Is Seidl's plan optimal for three particles with a Gaussian repulsion?

On a continuous line, the unit cells from x = 0 to 11 have constant densities ρ = A 0.25, B 0.45, C 0.95, D 0.45, E 0.25, F 0.15, G 0.1, H 0.1, J 0.1, K 0.1, L 0.1. Pairs at distance d repel with w = exp(−d²/6.25). V is the least mean repulsion of any plan, a joint distribution of the 3 positions with density ρ.

Bounds on V are rounded outwards (lower ones down, upper ones up), and percentages come from the printed numbers. Numbers after “at least” are rounded down, and those after “within” up, as is the constant κ.

With ∫xρ = 10.95 and ∫x²ρ = 59.500, the mean d² of a pair is at most (59.500 − 119.903/3) ≈ 19.53, which would need a fixed centre of mass. As w is falling and convex in d², V ≥ 0.131.

The running totals of ρ are 0.25, 0.7, 1.65, 2.1, 2.35, 2.5, 2.6, 2.7, 2.8, 2.9, 3. Seidl's plan puts particles where they reach t, t + 1 and t + 2, for t uniform in (0, 1), moving linearly through
t | positions | repulsion, at the unrounded positions
0 | 0, 2.32, 3.78 | 1.236
0.1 | 0.4, 2.42, 4 | 1.317
0.25 | 1, 2.58, 4.6 | 1.317
0.35 | 1.22, 2.68, 5 | 1.236
0.5 | 1.56, 2.84, 6 | 1.013
0.6 | 1.78, 2.95, 7 | 0.888
0.65 | 1.89, 3, 7.5 | 0.866
0.7 | 2, 3.11, 8 | 0.846
0.8 | 2.11, 3.33, 9 | 0.792
0.9 | 2.21, 3.56, 10 | 0.750
1 | 2.32, 3.78, 11 | 0.711
Integrating over t gives V ≤ 1.032008. The plan would be optimal if w were convex in d, but w is concave below d ≈ 1.77. The tangent at d = 2.81 stays under w down to 0, and using it on that stretch makes w convex and gives V ≥ 0.930128. The two differ because neighbours come within 1.12.

A plan on cell centres becomes a continuous one, with the same distances, when all particles slide together across their cells. This one gives V ≤ 1.072:
probability | cells | d | repulsion, rounded
0.05 | ACD | 2, 3, 1 | 0.5273 + 0.2369 + 0.8521 = 1.6163
0.15 | ACE | 2, 4, 2 | 0.5273 + 0.0773 + 0.5273 = 1.1319
0.05 | ADD | 3, 3, 0 | 0.2369 + 0.2369 + 1.0000 = 1.4738
0.1 | BCE | 1, 3, 2 | 0.8521 + 0.2369 + 0.5273 = 1.6163
0.05 | BCF | 1, 4, 3 | 0.8521 + 0.0773 + 0.2369 = 1.1663
0.1 | BDJ | 2, 7, 5 | 0.5273 + 0.0004 + 0.0183 = 0.5460
0.1 | BDK | 2, 8, 6 | 0.5273 + 4×10⁻⁵ + 0.0032 ≈ 0.5305
0.1 | BDL | 2, 9, 7 | 0.5273 + 2×10⁻⁶ + 0.0004 ≈ 0.5277
0.1 | CCF | 0, 3, 3 | 1.0000 + 0.2369 + 0.2369 = 1.4738
0.1 | CCG | 0, 4, 4 | 1.0000 + 0.0773 + 0.0773 = 1.1546
0.1 | CCH | 0, 5, 5 | 1.0000 + 0.0183 + 0.0183 = 1.0366

For a lower bound, take any plan and round each coordinate up or down at random, independently and without bias, to a mesh of spacing h. That adds a variance of h²/6 on average, so if w″ ≤ κ the repulsion rises by at most κh²/6 for each pair, or κh²/2 in all. Here w″ peaks at d² = 9.375, and κ = 0.143 suffices. Whatever the plan, each cell's weight goes equally to its ends, giving node occupations m. So for any potential u on the nodes, the rounded plan costs at least the mesh bound, Σmu + min(repulsion − Σu), minimized over all their configurations. For h = 1, with an optimal u rounded:
x = 0, 1, 2, 3, 4, 5, 6, 7, 8, 9, 10, 11: m = 0.125, 0.35, 0.7, 0.7, 0.35, 0.2, 0.125, 0.1, 0.1, 0.1, 0.1, 0.05; u = 0.604, 1.069, 1.431, 1.451, 1.128, 0.644, 0.295, 0.098, 0.024, 0.006, 0.003, 0
Rounded down, Σmu is 3.0406 and the minimum is −2.0325, with particles at 1, 3 and 6.

Finer meshes, with upper bounds from sliding plans across cells of side h (the best of which stands for V in gap/V), give
h | nodes | mesh bound | κh²/2, rounded up | V ≥ | V ≤ | gap/V | time
1 | 12 | 1.008 | 0.072 | 0.936 | 1.072 | 13% | 0.02 s
1/2 | 23 | 1.019 | 0.018 | 1.001 | 1.040 | 3.8% | 0.02 s
1/4 | 45 | 1.0254 | 0.0045 | 1.0209 | 1.0304 | 0.92% | 0.04 s
1/8 | 89 | 1.02695 | 0.00112 | 1.02583 | 1.02802 | 0.21% | 0.1 s
1/16 | 177 | 1.02720 | 0.00028 | 1.02692 | 1.02754 | 0.060% | 0.7 s
1/32 | 353 | 1.027302 | 0.000070 | 1.027232 | 1.027381 | 0.015% | 5 s

In the finest mesh plan, particles can coincide, and the centre of mass has variance 1.0, against 1.2 in Seidl's. A particle's mean distance to its nearest neighbour, by its cell, is (uncertified)
cell | A | B | C | D | E | F | G | H | J | K | L
Seidl's plan | 1.95 | 1.32 | 1.40 | 1.32 | 1.95 | 2.74 | 3.61 | 4.49 | 5.28 | 6.06 | 6.83
mesh plan | 2.04 | 1.65 | 1.07 | 1.50 | 1.88 | 2.83 | 3.77 | 4.50 | 5.28 | 6.06 | 6.83

The best of these bounds are 1.027232 ≤ V ≤ 1.027381, so Seidl's plan is too high by at least 0.45%. Changing the range in w = exp(−d²/s), and taking the better of the mesh h = 1/16 and the bounds from Seidl's plan:
s | V ≥ | V ≤ | Seidl's plan | which is
1 | 0.166660 | 0.166671 | 0.166671 | within 0.0067%, but not proved optimal
2.25 | 0.491717 | 0.492877 | 0.493339 | too high by at least 0.093%
16 | 1.5864 | 1.5868 | 1.6090 | too high by at least 1.3%
56.25 | 2.3132 | 2.3134 | 2.3541 | too high by at least 1.7%